Weighted cluster bounds for the spinless t–V model on the square lattice of columnar dimers at n = 1/2

Spinless fermions move on an infinite two-dimensional lattice with sites A and B in each cell. Each cell's bonds, with the far end's cell offset in brackets, are of three types:
  α (dimers): A–B, with t = 1, V = 1
  β (between dimers): B–A(1,0), with t = 0.5, V = 0.5
  γ (between dimers): A–A(0,1), B–B(0,1), with t = 0.5, V = 0.5
Each site has four bonds.

  H = Σ_bonds [−t T_ij + V q_i q_j],

with T_ij = c†_i c_j + h.c. and q_i = n_i − ½. There are n = 1/2 fermions per site, or 1 per cell, and e is the ground-state energy per site. How well do clusters of 2 to 14 sites bound e from below?

Bounds are rounded outwards (lower ones down, upper ones up). Unless stated otherwise, gaps and percentages come from the printed numbers.

Single bonds. First write H as a sum of two-site operators h.
  α, 1 per cell: h = −T_12 + q_1 q_2. With N = 0 to 2 fermions the lowest levels are 0.25, −1.25 and 0.25.
  β, 1 per cell: h = −0.5 T_12 + 0.5 q_1 q_2. The levels are 0.125, −0.625 and 0.125.
  γ, 2 per cell: the same h as β.
The minima add, so e ≥ [−1.25 − 0.625 + 2 × (−0.625)]/2 = −1.5625.

Upper bounds come from trial states. Uncorrelated sites, filled at random, have energy 0. A Hartree–Fock state in a doubled cell (densities that differ by up to 0.45 on equivalent sites) gives e ≤ −0.6596. Separate strips holding 7/8 of the bonds, in matrix-product states of bond dimension 50, give e ≤ −0.6566. A gap is the distance from a lower bound to −0.6596, relative to the energy 0.6596 gained over the uncorrelated sites.

Anderson's clusters. Averaging a ground state over the lattice's symmetries keeps its energy and gives equivalent terms equal means. All sites are equivalent. So if a cluster operator h has the same total coefficient, for each type of term, as one cell of H, then 2e = ⟨h⟩, which is at least the lowest level λ of h over all sectors of particle number. Particle–hole symmetry makes a chemical potential unnecessary. A cluster's means refer to the lowest state of h, or to a mixture if there are several. Several clusters (I, II, …) may share h, and then their λ add. In equal sharing, each of them counts once for every symmetric copy that it has per cell. The table gives the lower bound on e when each total is shared equally, and when the shares are optimized. Sites are named by position, so B10 is site B of cell (1,0).
row | sites | shape | bonds | largest sector | equal weights | optimized | gap | seconds
(a) | A00 B00 A01; A00 B00 A10 | path; path | 1α 1γ; 1α 1β | 3 | −1.0824 | −1.0824 | 64% | <0.1
(b) | A00 B00 B01 A10 | star | 1α 1β 1γ | 6 | −0.8934 | −0.8934 | 35% | <0.1
(c) | A00 B00 A01 B01 A10 | 4-ring, one dangling site | 2α 1β 2γ | 10 | −0.8323 | −0.7959 | 21% | <0.1
(d) | B00 A01 B01 B02 A11 | star | 1α 1β 2γ | 10 | −0.7950 | −0.7950 | 21% | <0.1
(e) | A00 B00 A01 B01 A10 A11 | two 4-rings | 2α 2β 3γ | 20 | −0.8854 | −0.7858 | 19% | <0.1
(f) | A00 B00 A01 B01 B02 A11 | 4-ring, two dangling sites | 2α 1β 3γ | 20 | −0.8150 | −0.7620 | 16% | <0.1
(g) | A00 B00 A01 B01 A02 B02 A11 | two 4-rings, one dangling site | 3α 1β 4γ | 35 | −0.8570 | −0.7548 | 14% | 0.1
(h) | A00 B00 A01 B01 A10 B10 A11 B11 | three 4-rings | 4α 2β 4γ | 70 | −0.7777 | −0.7361 | 12% | <0.1
(i) | B01 A10 B10 A11 B11 A12 B12 A21 | two 4-rings, two dangling sites | 3α 2β 4γ | 70 | −0.8419 | −0.7546 | 14% | 0.1
(j) | A00 B00 A01 B01 A02 B02 A10 A11 A12 | four 4-rings | 3α 3β 6γ | 126 | −0.8197 | −0.7479 | 13% | 0.3
(k) | A00 B00 A01 B01 A02 B02 B03 A11 A12 | three 4-rings, one dangling site | 3α 2β 6γ | 126 | −0.8302 | −0.7504 | 14% | 0.5
(l) | A00 B00 A01 B01 A02 B02 A10 B10 A11 B11 | four 4-rings | 5α 2β 6γ | 252 | −0.7798 | −0.7167 | 8.7% | 0.8
(m) | B00 A01 B01 A02 B02 B03 A10 A11 B11 A12 | three 4-rings, two dangling sites | 3α 3β 6γ | 252 | −0.8206 | −0.7350 | 11% | 0.9
(n) | A00 B00 A01 B01 A02 B02 A10 B10 A11 B11 A12 B12 | six 4-rings | 6α 3β 8γ | 924 | −0.7451 | −0.7050 | 6.9% | 1
(o) | B00 A01 B01 A02 B02 A03 B03 B04 A11 A12 B12 A13 | four 4-rings, three dangling sites | 4α 3β 8γ | 924 | −0.7552 | −0.7172 | 8.7% | 1
(p) | A00 B00 A01 B01 A02 B02 A03 B03 A10 B10 A11 B11 A12 B12 | seven 4-rings | 7α 3β 10γ | 3432 | −0.7515 | −0.7022 | 6.5% | 19
(q) | B00 A01 B01 A02 B02 A03 B03 B04 A10 A11 B11 A12 B12 A13 | six 4-rings, one dangling site | 5α 4β 10γ | 3432 | −0.7808 | −0.7060 | 7.0% | 21
With equal weights (e), (f), (g), (i), (j), (k), (l), (m), (p) and (q) each lose to some smaller cluster. Optimized, (h) with 8 sites beats every equal-weight row. At equal size, optimized (d) beats (c) and (f) beats (e) despite having fewer bonds.

Number the sites as listed, from 1. Row (c) has bonds α 12 34, β 25, γ 13 24. Its optimized weights round to
  h = −0.65 T_12 − 0.35 T_34 − 0.5 T_25 − 0.35 T_13 − 0.65 T_24 + 0.93 q_1 q_2 + 0.07 q_3 q_4 + 0.5 q_2 q_5 + 0.07 q_1 q_3 + 0.93 q_2 q_4.
With 0, 1, 2, … fermions the lowest levels are about 0.62, −1.34, −1.592, −1.592, −1.34, 0.62. The proved minimum gives e ≥ −1.5917/2 ≥ −0.7959.

Row (e) has bonds α 12 34, β 25 46, γ 13 24 56. Its optimized weights round to
  h = −(T_12 + T_34)/2 − 0.5(T_25 + T_46)/2 − 0.33 T_13 − 0.57 T_24 − 0.1 T_56 + (q_1 q_2 + q_3 q_4)/2 + 0.5(q_2 q_5 + q_4 q_6)/2 + 0.33 q_1 q_3 + 1.01 q_2 q_4 − 0.34 q_5 q_6.
The levels are about 0.62, −1.11, −1.50, −1.571, −1.50, −1.11, 0.62. The proved minimum gives e ≥ −1.5715/2 ≥ −0.7858.

Row (f) has bonds α 12 34, β 46, γ 13 24 45. Its optimized weights round to
  h = −0.26 T_12 − 0.74 T_34 − 0.5 T_46 − 0.24 T_13 − 0.45 T_24 − 0.31 T_45 − 0.01 q_1 q_2 + 1.01 q_3 q_4 + 0.5 q_4 q_6 + 0.13 q_1 q_3 + 0.92 q_2 q_4 − 0.05 q_4 q_5.
The levels are about 0.62, −1.32, −1.524, −1.521, −1.524, −1.32, 0.62. The proved minimum gives e ≥ −1.5240/2 = −0.7620.

Row (h) has bonds α 12 34 56 78, β 25 47, γ 13 24 57 68. In its certificate, h is the sum over rows of the coefficient times the average of the operators.
operators | equal share | mean at equal shares (uncertified) | optimized coefficient, rounded
T_ij on γ bonds, total −1:
  T_13, T_68 | 1/2 | 0.74 | −0.31
  T_24, T_57 | 1/2 | 0.24 | −0.69
q_i q_j on γ bonds, total 1:
  q_1 q_3, q_6 q_8 | 1/2 | −0.17 | −0.18
  q_2 q_4, q_5 q_7 | 1/2 | −0.08 | 1.18
The terms that leave no choice add −(T_12 + T_34 + T_56 + T_78)/4 − 0.5(T_25 + T_47)/2 + (q_1 q_2 + q_3 q_4 + q_5 q_6 + q_7 q_8)/4 + 0.5(q_2 q_5 + q_4 q_7)/2.
The levels are about 0.62, −0.58, −1.25, −1.437, −1.472, −1.437, −1.25, −0.58, 0.62. The proved minimum gives e ≥ −1.4722/2 = −0.7361. Equal weights let ⟨T_13⟩ exceed ⟨T_24⟩ by 0.50, and the optimum brings both to about 0.48.

Reweighting (h) gains 0.0416, or 35% of its gap at equal weights. By the unrounded bounds of separate runs, reweighting only T_ij gives 83% of that gain and only q_i q_j gives 72%.

The gap 0.0765 of (h) splits among the terms of H by the difference of their uncertified means:
term | coefficient per site | mean in the bound | in the best trial state | part of the gap
T_ij on α bonds | −0.5 | 0.4819 | 0.7790 | −0.1486
T_ij on β bonds | −0.25 | 0.4246 | 0.2587 | 0.0415
T_ij on γ bonds | −0.5 | 0.4821 | 0.1214 | 0.1804
q_i q_j on α bonds | 0.5 | −0.1226 | −0.2020 | −0.0397
q_i q_j on β bonds | 0.25 | −0.1010 | −0.0670 | 0.0085
q_i q_j on γ bonds | 0.5 | −0.1228 | −0.0540 | 0.0344

Result: −0.7022 ≤ e ≤ −0.6596, a gap of 6.5%. The lower bound comes from row (p), by a separate certificate that is not shown.